Stability against breakup of t μ⁺ d̄ d̄

Four point charges move in continuous three-dimensional space, with H = Σ pᵢ²/2mᵢ + Σᵢ<ⱼ qᵢqⱼ/rᵢⱼ and ħ = 1. Particles 1 to 4 are t, d̄, d̄, μ⁺, with charges +1, −1, −1, +1 and masses 26.58, 17.75, 17.75, 1 in muon masses, so that energies are in muonic hartree. Only Coulomb forces act, and nothing decays. E is the bottom of the spectrum, at zero total momentum, with identical particles symmetric in space. Labels such as 12 name groups of particles. Is there a bound state, and by how much?

All bounds are rounded outwards (lower ones down, upper ones up), with T and the required −V rounded up. Percentages come from the printed numbers and, except the first trial function's, are rounded down.

By the HVZ theorem the continuum starts at the lowest breakup into two fragments. A trial energy proves binding only against lower bounds on those. A fragment with no attraction counts as 0, and a pair with attraction −g/r and ν = 1/mᵢ + 1/mⱼ has −g²/(2ν). Triples are bounded below by a verified local energy (Barta) or by their pairs. Upper bounds come from Gaussians or from their own breakups. Rounded outwards:
12 (t d̄), 13: g = 1, ν = 1/26.58 + 1/17.75, energy [−5.3214, −5.3213]
24 (d̄ μ⁺), 34: g = 1, ν = 1/17.75 + 1, energy [−0.4734, −0.4733]
123 (t d̄ d̄): [−5.5945, −5.5639], at least 4.5% below its pair 12
124 (t d̄ μ⁺), 134: [−5.3311, −5.3213], not shown to be below its pair 12
234 (d̄ d̄ μ⁺): [−0.5324, −0.5311], at least 12% below its pair 24

The breakups, up to symmetry, are:
fragments | their charges | energy
12 + 34 | 0, 0 | [−5.7948, −5.7946]
123 + 4 | −1, +1 | [−5.5945, −5.5639]
124 + 3 | +1, −1 | [−5.3311, −5.3213]
234 + 1 | −1, +1 | [−0.5324, −0.5311]
14 + 23 | +2, −2 | 0
The lowest is 12 + 34.

A first trial function is exp(−Σ aᵢⱼrᵢⱼ²), with a₁₂ = a₁₃ = 13, a₂₄ = a₃₄ = 0.13 and the rest zero. Its kinetic energy is (3/2)Σaν ≈ (3/2)(2 × 13 × 0.09396 + 2 × 0.13 × 1.056) ≈ 4.08. Each ⟨1/r⟩ is √(8/(πΩ)), where Ω is the pair's resistance in a network of conductances aᵢⱼ: Ω₁₂ = Ω₁₃ = 0.07654, Ω₁₄ = 3.885, Ω₂₃ = 0.1523, Ω₂₄ = Ω₃₄ = 3.884. The potential energy is −2 × 5.768 + 0.8096 + 4.089 − 2 × 0.8097 ≈ −8.26. The total, about −4.18, is 28% short of −5.7948.

Sums of such Gaussians, symmetrized and with every aᵢⱼ locally optimized as a random search adds terms, under a growing cap on their widths, give in ball arithmetic the upper bounds U. Margins are relative, and rounded down.
Gaussians | U | margin below −5.7948 | seconds
1 | −5.06 | −12.7% | 0.02
3 | −5.80 | 0.0897% | 0.07
8 | −5.98 | 3.19% | 0.3
20 | −6.0314 | 4.08% | 1
60 | −6.0421 | 4.26% | 2.6
200 | −6.0428 | 4.27% | 13

U first passes −5.7948 with three Gaussians. The system is bound, by at least 0.248. A separate splitting of H into triples gives E ≥ −6.531, so the binding energy is at most 0.737.

In the last trial state (⟨1/r⟩ is rounded so as to raise the energy, and ⟨r⟩ is uncertified):
pairs | qᵢqⱼ | ⟨1/r⟩ | ⟨r⟩ | ⟨r⟩ of the pair alone
12, 13 | −1 | 7.2020 | 0.262 | 0.141
14 | +1 | 0.90615 | 1.60 | –
23 | +1 | 3.2664 | 0.413 | –
24, 34 | −1 | 0.92701 | 1.59 | 1.58
Its potential energy is thus V ≤ −12.085, and its kinetic energy is found to be T ≤ 58.812/m₁ + 29.962/m₂ + 29.962/m₃ + 0.45429/m₄. For other masses the same state, best dilated, gives E ≤ −V²/(4T). That proves binding if it's below each breakup whose fragments don't have opposite charges, since a 1/r tail binds any that do. For example:
change | T | E ≤ | those breakups ≥ | verdict
m₁ × 0.8 | 6.5961 | −5.535 | −5.311 (12 + 34) | bound
m₁ × 1.25 | 5.6005 | −6.519 | −6.258 (12 + 34) | bound
m₂ × 0.8 | 6.4650 | −5.647 | −5.789 (13 + 24) | undecided
m₂ × 1.25 | 5.7054 | −6.399 | −6.520 (12 + 34) | undecided
m₄ × 0.8 | 6.1566 | −5.930 | −5.705 (12 + 34) | bound
m₄ × 1.25 | 5.9521 | −6.134 | −5.906 (12 + 34) | bound
m₂ and m₃ × 0.8 | 6.8870 | −5.301 | −5.095 (12 + 34) | bound
m₂ and m₃ × 1.25 | 5.3678 | −6.802 | −6.525 (12 + 34) | bound
At the original masses it's enough that −V ≥ 11.836 > √(4 × 6.0430 × 5.7948). The repulsions add up to at most 4.173 and can only raise thresholds, so they could all be 5.9% stronger.

Suppose that only one level of the trial state's symmetry lay below ρ = −5.7948, which isn't proved. With the state's variance of 0.689 and ρ − U ≥ 0.248, Temple's inequality would give E ≥ −6.042837 − 0.689/0.248 ≥ −8.83, no better than −6.531. A further calculation, which weights the residual by the inverse kinetic energy (Lehmann and Goerisch), would give −6.04396. Without the hypothesis, this shows only that some level lies between that value and ρ.